The bottom of a frustrated band on an infinite decorated chain of four sites per cell

The operator cᵢ† puts a particle on site i. H is the sum of h over all shifts of the site numbers by multiples of 4. Enclose the lowest one-particle energy E₀ for
  (a) h = (c₁†c₂ − 2c₁†c₄ + c₁†c₅ + c₂†c₅ + c₂†c₇ − 2c₃†c₄ + h.c.) + c₁†c₁ + c₃†c₃
  (b) h = (2c₁†c₂ − 2c₁†c₄ − 2c₁†c₅ − c₂†c₅ − 2c₂†c₇ + 2c₃†c₄ + h.c.) + c₂†c₂
  (c) h = (−2c₁†c₂ − 2c₁†c₄ + 2c₁†c₅ + c₂†c₅ + 2c₂†c₇ + c₃†c₄ + h.c.) + c₁†c₁ + c₂†c₂ + 2c₃†c₃ + c₄†c₄
  (d) h = (−2c₁†c₂ + c₁†c₄ − 2c₁†c₅ − 2c₂†c₅ − 2c₂†c₇ − 2c₃†c₄ + h.c.) + c₁†c₁ + c₄†c₄

Bounds are rounded outwards (lower ones down, upper ones up). Percentages come from the rounded numbers as printed.

(a) For amplitudes that gain a phase z = exp(ik) per cell, H becomes
  [1 + z + z⁻¹, 1 + z⁻¹, 0, −2]
  [1 + z, 0, z, 0]
  [0, z⁻¹, 1, −2]
  [−2, 0, −2, 0]
Making every hopping negative can only lower E₀, as replacing ψ by |ψ| shows. The least ratio Hψ/ψ of any positive ψ is then a lower bound (Barta). With all hoppings negative and z = 1, (4, 3, 2, 3) goes to (−16, −10, −7, −12), so E₀ ≥ −4.

With the true signs, and x = cos k in [−1, 1], the leading minors of H + 3.1 are
  2x + 4.1 ≥ 2.1, least at x = −1
  4.2x + 10.71 ≥ 6.51, least at x = −1
  15.22x + 39.811 ≥ 24.591, least at x = −1
  22.382x + 25.7341 ≥ 3.3521, least at x = −1
The last is never negative and the others are positive, so by Sylvester's criterion E₀ ≥ −3.1. But det(H + 3) = 18x + 16 is −2 at x = −1, so a level lies below −3.

Hence −3.1 ≤ E₀ ≤ −3, a gap of 2.9% of the upper bound's depth below the spectrum's mean (at 1/2). Numerically (uncertified) E₀ ≈ −3.0394, so the lower bound has 61% of the slack.

(b) Now H(z) is
  [−2z − 2z⁻¹, 2 − z⁻¹, 0, −2]
  [2 − z, 1, −2z, 0]
  [0, −2z⁻¹, 0, 2]
  [−2, 0, 2, 0]
With all hoppings negative and z = 1, (6, 3, 2, 3) goes to (−39, −19, −12, −16), so E₀ ≥ −13/2 = −6.5.

With the true signs, the leading minors of H + 5.3 are
  −4x + 5.3 ≥ 1.3, least at x = 1
  −21.2x + 28.39 ≥ 7.19, least at x = 1
  −96.36x + 129.267 ≥ 32.907, least at x = 1
  −457.908x + 469.9951 ≥ 12.0871, least at x = 1
So E₀ ≥ −5.3. But det(H + 5.2) = −428.032x + 422.4896 is −5.5424 at x = 1, so a level lies below −5.2.

Hence −5.3 ≤ E₀ ≤ −5.2, a gap of 1.8% of the upper bound's depth below the spectrum's mean (at 1/4). Numerically E₀ ≈ −5.2327, so the lower bound has 67% of the slack.

(c) Now H(z) is
  [1 + 2z + 2z⁻¹, −2 + z⁻¹, 0, −2]
  [−2 + z, 1, 2z, 0]
  [0, 2z⁻¹, 2, 1]
  [−2, 0, 1, 1]
With all hoppings negative and z = 1, (9, 5, 2, 4) goes to (−50, −26, −10, −16), so E₀ ≥ −50/9 ≥ −5.56.

With the true signs, the leading minors of H + 5.2 are
  4x + 6.2 ≥ 2.2, least at x = −1
  28.8x + 33.44 ≥ 4.64, least at x = −1
  191.36x + 215.968 ≥ 24.608, least at x = −1
  1141.632x + 1151.0016 ≥ 9.3696, least at x = −1
So E₀ ≥ −5.2. But det(H + 5.1) = 1088.004x + 1064.7251 is −23.2789 at x = −1, so a level lies below −5.1.

Hence −5.2 ≤ E₀ ≤ −5.1, a gap of 1.6% of the upper bound's depth below the spectrum's mean (at 5/4). Numerically E₀ ≈ −5.1722, so the upper bound has 72% of the slack.

(d) Now H(z) is
  [1 − 2z − 2z⁻¹, −2 − 2z⁻¹, 0, 1]
  [−2 − 2z, 0, −2z, 0]
  [0, −2z⁻¹, 0, −2]
  [1, 0, −2, 1]
With all hoppings negative and z = 1, (8, 6, 3, 2) goes to (−50, −38, −16, −12), so E₀ ≥ −19/3 ≥ −6.34.

With the true signs, the leading minors of H + 6.1 are
  −4x + 7.1 ≥ 3.1, least at x = 1
  −32.4x + 35.31 ≥ 2.91, least at x = 1
  −181.64x + 186.991 ≥ 5.351, least at x = 1
  −1144.044x + 1169.1861 ≥ 25.1421, least at x = 1
So E₀ ≥ −6.1. But det(H + 6) = −1088x + 1080 is −8 at x = 1, so a level lies below −6.

Hence −6.1 ≤ E₀ ≤ −6, a gap of 1.5% of the upper bound's depth below the spectrum's mean (at 1/2). Numerically E₀ ≈ −6.0250, so the lower bound has 75% of the slack.